Heat-bath dynamics of sequences of 4 letters with forbidden neighbours

Each site of an infinite chain holds one of a, b, c, d. There may be no string bb, cc, cd, da or dd. All allowed configurations have equal weight. At rate 1 each site is redrawn given all the others. Bound the generator's gap Δ in equilibrium.

All bounds are rounded outwards (lower ones down, upper ones up). The percentage width comes from the printed bounds.

Minus the generator is H = Σhᵢ, with projectors hᵢ = 1 − (conditional average over site i). In each context, with a dot for that site, the odds of a:b:c:d are
1:1:1:0 in a·a
1:0:1:1 in a·b b·b
1:1:0:1 in a·c
1:1:0:0 in a·d c·a c·c c·d
1:0:1:0 in b·a
1:0:0:1 in b·c
0:1:1:0 in d·a
Elsewhere its value is forced.
The moves connect all fillings of 2 or more sites, so only constants are invariant.

Path coupling gives Δ ≥ κ if a one-site difference between two copies always heals faster, by κ, than it spreads. The same update rule extends to forbidden configurations, so the copies may pass through those. The difference heals at rate 1, and spreads at the total variation by which it shifts a neighbour's law. When the site beyond is a, b, c, d, that is:
difference | left | right | worst total
a/b | 1/3, 1/3, 1/2, 1/2 | 1/3, 0, 1/3, 1/2 | 1
a/c | 1/3, 1/2, 0, 1/2 | 1/3, 2/3, 1/3, 0 | 7/6
a/d | 1/3, 1/2, 0, 1/2 | 1/3, 2/3, 2/3, 1/2 | 7/6
b/c | 1/3, 1/3, 1/2, 1 | 1/2, 2/3, 1/2, 1/2 | 5/3
b/d | 2/3, 2/3, 1/2, 1 | 1/2, 2/3, 1, 1 | 2
c/d | 1/3, 1/2, 0, 0 | 1/2, 1, 1/2, 1/2 | 3/2
So κ = 1 − 2 = −1, which fails.

H² is H plus anticommutators, and only nearby ones can be negative. They obey {hᵢ,hⱼ} ≥ −c(hᵢ + hⱼ), with c the largest canonical correlation below 1 between the two sites, given the rest. The leading cases, one for each nonzero value:
context | joint weights | c²
a··a | [[1,1,1,0], [1,0,1,0], [1,1,0,0], [0,1,1,0]] | 1/6
a··b | [[1,0,1,1], [1,0,1,1], [1,0,0,0], [0,0,1,0]] | (9x − 1)(3x − 1) = 0, x = 1/3
a··c | [[1,1,0,1], [1,0,0,1], [1,1,0,0], [0,1,0,0]] | 36x² − 17x + 1 = 0, x = (17 + √145)/72
b··a | [[1,1,1,0], [0,0,0,0], [1,1,0,0], [0,1,1,0]] | (36x − 1)(4x − 1) = 0, x = 1/4
b··b | [[1,0,1,1], [0,0,0,0], [1,0,0,0], [0,0,1,0]] | (6x − 1)(2x − 1) = 0, x = 1/2
So c ≤ 0.708: H² ≥ (1 − 2c)H has coefficient −0.416 and fails.

The transfer matrix on a, b, c, d is [[1,1,1,1], [1,0,1,1], [1,1,0,0], [0,1,1,0]]. From (x + 1)(x³ − 2x² − 2x − 1) = 0 its top eigenvalue is 2.831, with left vector (1, 0.9156, 0.9156, 0.6766) and right (1, 0.7390, 0.6142, 0.4780). Unrounded, these give P(aa) = 0.138, P(ab) = 0.102, P(ac) = 0.085, P(ad) = 0.066, P(ba) = 0.126, P(bc) = 0.078, P(bd) = 0.060, P(ca) = 0.126, P(cb) = 0.093, P(db) = 0.069, P(dc) = 0.057.

Upper bounds. A test function Σₓe^(ikx)uₓ gives Δ ≤ f/S, its Dirichlet form over its variance, per site. Below, [w] is 1 where the string w occurs and 0 elsewhere. For u = [b] − [d] at k = π, f sums probability × rate × |change|² over one direction of each move that contributes: (d→c)b 0.0689 × 1/3 × 1; a(b→a)a 0.0487 × 1/3 × 1; a(b→a)c 0.0299 × 1/3 × 1; a(b→a)d 0.0233 × 1/2 × 1; a(c→b)a 0.0487 × 1/3 × 1; a(d→a) 0.0659 × 1/3 × 1; a(d→b)c 0.0299 × 1/3 × 4; b(d→a)b 0.0329 × 1/3 × 1; b(d→a)c 0.0274 × 1/2 × 1; c(b→a) 0.0933 × 1/2 × 1; d(c→b)a 0.0329 × 1/2 × 1. S is the Fourier sum of the covariances at all distances, and both come from unrounded values. The best few distinct bounds from each length of string, with k the best multiple of π/2 or π/3 for each u:
u | mean | covariance at distance 0, 1, … | k | S | f | Δ ≤
[b] | 0.264 | 0.194, −0.0697, 0.0291 | π | 0.428 | 0.127 | 0.297
[c] | 0.219 | 0.171, −0.0482, 0.00659 | π | 0.2796 | 0.1172 | 0.420
[b] − [c] | 0.0446 | 0.482, −0.173, 0.0639 | π | 1.027 | 0.3097 | 0.302
[b] − [d] | 0.138 | 0.371, −0.148, 0.0499 | π | 0.817 | 0.227 | 0.278
[db] | 0.0689 | 0.0642, −0.00475, 0.00385 | π | 0.0866 | 0.0624 | 0.721
[dc] | 0.0573 | 0.0540, −0.00328, −0.00328 | 2π/3 | 0.0644 | 0.0501 | 0.778
Optimizing u on 2, 3, 4, 5 sites (7, 20, 57, 161 parameters, 0.2 s) gives Δ ≤ 0.253, 0.2401, 0.2395, 0.2394 at k = π.

Lower bounds. Let εₘ be the least nonzero level of m consecutive terms with the worst fixed boundary. Terms more than 1 apart commute, so their products are ≥ 0, and ‖h‖ ≤ 1. Squaring the block and adding its translates, as Knabe did, then gives Δ ≥ (mεₘ − 1)/(m − 1). Gosset and Mozgunov's weights j(m + 1 − j) on the terms give (35/32)(ε₅ − 1/7) at m = 5. A semidefinite program also finds a γ for which H² − γH splits into positive m-term pieces and positive distant products, so Δ ≥ γ.
m | largest matrix | εₘ ≥ | that boundary | Knabe | Gosset–Mozgunov | unknowns in the program | γ | seconds
2 | 9 | 0.2928 | b…b | none | none | 19 | fails (≈ −0.034) | 0.06
3 | 25 | 0.2532 | d…c | none | none | 222 | 0.221 | 0.2
4 | 71 | 0.2364 | d…c | none | 0.0433 | 1998 | 0.2378 | 4
5 | 201 | 0.2391 | d…c | 0.0488 | 0.105 | – | not run | 0.2

So 0.2378 ≤ Δ ≤ 0.2394, a width of 0.67% of the upper bound.